A particle in a convex heptagon

The vertices are A(2, 0), B(5, 0), C(7, 1), D(6, 3), E(5, 3), F(0, 2) and G(0, 1). Bound the lowest eigenvalue λ of the continuum −∇² with hard walls.

Bounds are rounded outwards (lower ones down, upper ones up), and mean energies are rounded up. Gaps and errors come from the printed bounds.

Each side has a linear function d that vanishes on it, and a point's distance from it is d/|∇d|.

side | function | length | value at (9/2, 3/2) | length/distance
AB | d₁ = y | 3 | 3/2 | 2
BC | d₂ = 2y + 5 − x | √5 | 7/2 | 10/7
CD | d₃ = 15 − 2x − y | √5 | 9/2 | 10/9
DE | d₄ = 3 − y | 1 | 3/2 | 2/3
EF | d₅ = x + 10 − 5y | √26 | 7 | 26/7
FG | d₆ = x | 1 | 9/2 | 2/9
GA | d₇ = x + 2y − 2 | √5 | 11/2 | 10/11

The area is S = 15.5, the perimeter P = 16.807, and the last column adds up to Q = 10.052. As 3d₁ + d₂ + d₅ = 15, the inradius is R ≤ 15/(3 + √5 + √26) ≤ 1.452. With j = 2.4048255… the first zero of J₀, the classical inequalities for convex regions give:

name | inequality | bound
Hersch | λ ≥ (π/2R)² | 1.170
Makai | λ ≥ (πP/4S)² | 0.7252
Faber–Krahn | λ ≥ πj²/S | 1.172
Pólya–Szegő | λ ≤ j²Q/2S | 1.876
Pólya | λ ≤ (πP/2S)² | 2.902

Next, |∇ψ|² = (5/28)(∂xψ − 2∂yψ)² + (1/20)(∂xψ + 2∂yψ)² + (3/35)(3∂xψ + ∂yψ)². The longest chords in these directions are (15/11)×(1, −2) (between B and (40/11, 30/11)), (3/2)×(1, 2) (between E and (7/2, 0)) and 2×(3, 1) (between G and D). On a chord t×v, the squared derivative along v costs at least π²/t², so λ ≥ π²(121/1260 + 1/45 + 3/140) ≥ 1.378.

Barta's bound is the infimum of −∇²φ/φ for a positive φ. With φ = d₁^0.6 d₂^0.4 d₃^0.8 d₄^0.1 d₅^0.9 d₆^0.7 d₇^0.4 that ratio is

0.24/d₁² + 1.2/d₂² + 0.8/d₃² + 0.09/d₄² + 2.34/d₅² + 0.21/d₆² + 1.2/d₇² − 0.96/(d₁d₂) + 0.96/(d₁d₃) + 0.12/(d₁d₄) + 5.4/(d₁d₅) − 0.96/(d₁d₇) + 0.16/(d₂d₄) + 7.92/(d₂d₅) + 0.56/(d₂d₆) − 0.96/(d₂d₇) − 0.16/(d₃d₄) − 4.32/(d₃d₅) + 2.24/(d₃d₆) + 2.56/(d₃d₇) − 0.9/(d₄d₅) + 0.16/(d₄d₇) − 1.26/(d₅d₆) + 6.48/(d₅d₇) − 0.56/(d₆d₇).

Exact Bernstein coefficients on 20 triangles show it to be at least 1.21. At (4.2, 1.4), where d = (1.4, 3.6, 5.2, 1.6, 7.2, 4.2, 5), it is 1.215. This bound is at least as good as Faber–Krahn's.

Crouzeix–Raviart elements prove λ₂ ≥ 2.65, so Temple's bound is mean − variance/(2.65 − mean). The trial states are d₁d₂d₃d₄d₅d₆d₇ times a polynomial. The mean energy and variance below belong to the polynomial that is best for Temple, and Rayleigh's upper bound has its own.

degree | terms | mean | variance | Temple | Rayleigh | gap/Rayleigh | time
0 | 1 | 1.843 | 2.75 | no bound | 1.843 | – | 6 ms
1 | 3 | 1.840 | 2.66 | no bound | 1.831 | – | 7 ms
2 | 6 | 1.743 | 2.09 | no bound | 1.708 | – | 9 ms
4 | 15 | 1.7813 | 1.317 | 0.265 | 1.685 | 84% | 20 ms
6 | 28 | 1.8193 | 0.9297 | 0.700 | 1.678 | 58% | 30 ms
8 | 45 | 1.825 | 0.774 | 0.886 | 1.6741 | 47% | 40 ms

Lehmann–Goerisch with 921 quintic finite-element functions gives 1.670739 ≤ λ ≤ 1.670741. Measured from the latter, Temple's error at degree 8 is about 230 times Rayleigh's. At E, with 168.7°, ψ grows as r^1.07, but these polynomials as r².